Spin conditions in density-matrix bounds: MgCH₂ with C–H at 1.3 Å, (6e, 6o)

The model geometry is Cs, with these bond lengths in Å: Mg–C 2.06; each C–H 1.12. Angles: H1–C–H2 105°, H1–C–Mg 107°. From there C–H1 and C–H2 are set to 1.3 Å, the pieces moving rigidly. H is the Coulomb Hamiltonian of 6 electrons in the 6 natural orbitals of a CASSCF/def2-SVP solution, averaged equally over ³A′ and ¹A′, with 7 inner orbitals (6 a′, 1 a″) kept full. This finite model is defined by its integrals in double precision, and its lower bounds say nothing about the continuum.

Orbitals (Cs labels; main atomic weights):
1 (a′): σ(C–H); H 1s 46%, C 2p 39%
2 (a″): σ(C–H); C 2p 50%, H 1s 50%
3 (a′): nonbonding; Mg 3s 41%, C 2p 39%
4 (a′): mixed; C 2p 54%, Mg 3s 29%
5 (a′): σ*(C–H); H 1s 52%, C 2p 28%
6 (a″): σ*(C–H); H 1s 49%, C 2p 48%

The determinant Φ with occupations |221100⟩ and unpaired spins up lies at −238.4041 hartree. E is H's lowest triplet eigenvalue, in millihartree (mEh) from there, and −E will be called the correlation energy. How much does each way of imposing the spin tighten the lower bound, and can the bounds order the triplet and the singlet of this H?

Energy bounds are rounded outwards (lower ones down, upper ones up). The gaps and percentages that follow come from the printed numbers.

⟨H⟩ is linear in the one- and two-electron density matrices (the moments), so its minimum under conditions that every state obeys is a lower bound, here certified in interval arithmetic. The minimizing moments are called the optimum. With annihilators a, occupations n = a†a and their total N, ⟨B†B⟩ ≥ 0 for any linear combination B of monomials aa (D), a†a† (Q) or a†a (G). For aaa (T1) or a†aa (T2), the three-electron terms cancel in ⟨B†B + BB†⟩ ≥ 0. T2′ is ⟨B†B + CC†⟩ ≥ 0, where C is of type a†aa and B adds single annihilators to it.

Full CI (93 ³A′ functions) gives a state Ψ with the leading weights |221100⟩ 0.960, |111111⟩ 0.014, |201102⟩ 0.0076, |021120⟩ 0.0072, |201120⟩ 0.0031, |121110⟩ 0.0020 and occupations 1.964, 1.960, 1.001, 1.000, 0.040, 0.035. Ψ proves E ≤ −48.052 and is numerically exact, so a lower bound's gap to that is its own slack. The lowest singlet (¹A′, led by |222000⟩ 0.709, |220200⟩ 0.250) is at most −58.021, the lowest quintet (⁵A′, led by |211101⟩ 0.565, |121110⟩ 0.411) is at most 364.7 and the lowest septet (⁷A′, led by |111111⟩ 1.00) is at most 788.4.

With only ⟨X(N − 6)⟩ = 0, for X = 1 or a†a, every spin is admitted, so the singlet caps the bound at −58.021. ⟨X(S_z − 1)⟩ = 0 admits every S ≥ 1. ⟨S²⟩ = 2 on spin-averaged moments admits mixtures, such as 2/3 singlet and 1/3 quintet (2/3×0 + 1/3×6 = 2). Those trial states give 2/3×(−58.021) + 1/3×364.7 ≈ 82.9, which is above E, so this mixture does no harm. One can also fix ⟨S²⟩ together with any S_z of the triplet. In the top component, S_z = 1, which is Ψ's and has 4 ↑ and 2 ↓ electrons, ⟨S₋S₊⟩ = 2 − 1×2 = 0, so ⟨XS₊⟩ = 0 as well.

Lower bounds on E, with gaps over the correlation energy:
imposed | moments | DQG | DQG+T1 | DQG+T1+T2′ | seconds | ⟨S²⟩ at DQG
no spin | 204 | −64.91 (35%) | −59.51 (24%) | −58.19 (21%) | 0.04/0.08/0.4 | 0.07
S², averaged | 204 | −55.07 (15%) | −48.914 (1.8%) | −48.175 (0.26%) | 0.04/0.08/0.4 | 2.00
S_z = 1 alone | 500 | −49.778 (3.6%) | −48.204 (0.32%) | −48.069 (0.035%) | 0.1/0.3/1.7 | 2.00
S², S_z = 0 | 500 | −54.78 (14%) | −48.817 (1.6%) | −48.161 (0.23%) | 0.1/0.3/1.7 | 2.00
S², S_z = 1, S₊ | 500 | −49.761 (3.6%) | −48.203 (0.31%) | −48.068 (0.033%) | 0.1/0.3/1.8 | 2.00

The top component closes 76% of the averaged DQG gap. In a true triplet, the projection theorem gives that component's n↑, n↓ = n/2 ± 1/2 ⟨s·S⟩ for an orbital with occupation n and spin s. At the DQG optima (uncertified):
orbital | n↑, n↓ in Ψ | top component | averaged n | averaged ⟨s·S⟩ | implied n↑, n↓
1 | 0.983, 0.981 | 0.982, 0.979 | 1.956 | 0.008 | 0.982, 0.974
2 | 0.981, 0.979 | 0.981, 0.979 | 1.955 | 0.014 | 0.985, 0.971
3 | 0.998, 0.002 | 0.998, 0.003 | 1.025 | 0.978 | 1.002, 0.024
4 | 0.998, 0.002 | 0.997, 0.002 | 0.976 | 0.980 | 0.978, −0.002
5 | 0.021, 0.019 | 0.021, 0.019 | 0.044 | 0.008 | 0.026, 0.018
6 | 0.019, 0.017 | 0.021, 0.018 | 0.043 | 0.013 | 0.028, 0.015
No triplet has n₃↑ = 1.002 or n₄↓ = −0.002.

Even in the top component, the DQG optimum violates T1, for example on orbitals 1, 2 [σ(C–H)] and 5 [σ*(C–H)]. Take B₁ = a₅↑a₂↓a₂↑ and B₂ = a₅↑a₁↓a₁↑ (braces are anticommutators).
rounded mean of | Ψ | DQG
{B₁†, B₁} = n₂↑n₂↓n₅↑ + (1−n₂↑)(1−n₂↓)(1−n₅↑) = 1 − n₂↑ − n₂↓ − n₅↑ + n₂↑n₂↓ + n₂↑n₅↑ + n₂↓n₅↑ | 0.0176 | 0.0192
{B₂†, B₂} = n₁↑n₁↓n₅↑ + (1−n₁↑)(1−n₁↓)(1−n₅↑) | 0.0045 | 0.0012
{B₁†, B₂} = [n₅↑ + (1−n₅↑)]a†₂↑a†₂↓a₁↓a₁↑ = a†₂↑a†₂↓a₁↓a₁↑ | 0.0078 | 0.0080
In the last column the cross term's size exceeds the Cauchy–Schwarz limit √(0.0192×0.0012) = 0.0048. For B = B₁ − 2B₂, ⟨B†B + BB†⟩ = 0.0192 + 4×0.0012 − 4×0.0080 = −0.0080, against 0.0044 in Ψ. Alone, this 2×2 block gives E ≥ −49.642, closing 7.0% of the gap.

There too, the DQG optimum violates T2, for example on orbitals 1 [σ(C–H)] and 5, 6 [σ*(C–H)]. Take B₁ = a†₅↓a₆↑a₁↓ and B₂ = a†₆↓a₅↑a₁↓.
rounded mean of | Ψ | DQG
{B₁†, B₁} = n₁↓(1−n₅↓)n₆↑ + (1−n₁↓)n₅↓(1−n₆↑) = n₅↓ − n₁↓n₅↓ + n₁↓n₆↑ − n₅↓n₆↑ | 0.0177 | 0.0204
{B₂†, B₂} = n₁↓n₅↑(1−n₆↓) + (1−n₁↓)(1−n₅↑)n₆↓ | 0.0052 | 0.0018
{B₁†, B₂} = −[n₁↓ + (1−n₁↓)]a†₆↑a†₆↓a₅↓a₅↑ = −a†₆↑a†₆↓a₅↓a₅↑ | −0.0077 | −0.0081
In the last column the cross term's size exceeds the Cauchy–Schwarz limit √(0.0204×0.0018) = 0.0061. For B = B₁ + 2B₂, ⟨B†B + BB†⟩ = 0.0204 + 4×0.0018 − 4×0.0081 = −0.0048, against 0.0077 in Ψ. Alone, this 2×2 block gives E ≥ −49.722, closing 2.3% of the gap.

With averaged moments, the DQG optimum violates T1, for example on orbitals 2 [σ(C–H)] and 5, 6 [σ*(C–H)]. Take B₁ = a₅↓a₅↑a₂↑ and B₂ = a₆↓a₆↑a₂↑.
rounded mean of | averaged Ψ | DQG
{B₁†, B₁} = n₂↑n₅↑n₅↓ + (1−n₂↑)(1−n₅↑)(1−n₅↓) = 1 − n₂↑ − n₅↑ − n₅↓ + n₂↑n₅↑ + n₂↑n₅↓ + n₅↑n₅↓ | 0.016 | 0.017
{B₂†, B₂} = n₂↑n₆↑n₆↓ + (1−n₂↑)(1−n₆↑)(1−n₆↓) | 0.004 | 0.001
{B₁†, B₂} = [n₂↑ + (1−n₂↑)]a†₅↑a†₅↓a₆↓a₆↑ = a†₅↑a†₅↓a₆↓a₆↑ | 0.008 | 0.010
In the last column the cross term's size exceeds the Cauchy–Schwarz limit √(0.017×0.001) = 0.004. For B = B₁ − 2B₂, ⟨B†B + BB†⟩ = 0.017 + 4×0.001 − 4×0.010 = −0.019, against 0.000 in the averaged Ψ.

The singlet is bounded with averaged moments and ⟨S²⟩ = 0. With the top component's bounds and the two trial energies, that encloses its height above the triplet.
conditions | singlet ≥ | at least | at most
DQG | −64.45 | −64.45 − (−48.052) = −16.398 | −58.021 − (−49.761) = −8.260
DQG+T1 | −59.088 | −59.088 − (−48.052) = −11.036 | −58.021 − (−48.203) = −9.818
DQG+T1+T2′ | −58.168 | −58.168 − (−48.052) = −10.116 | −58.021 − (−48.068) = −9.953
DQG proves that the singlet is the lower of the two in these orbitals, and the last rung pins the splitting to a width of 0.163, or 1.6% of the trial energies' difference.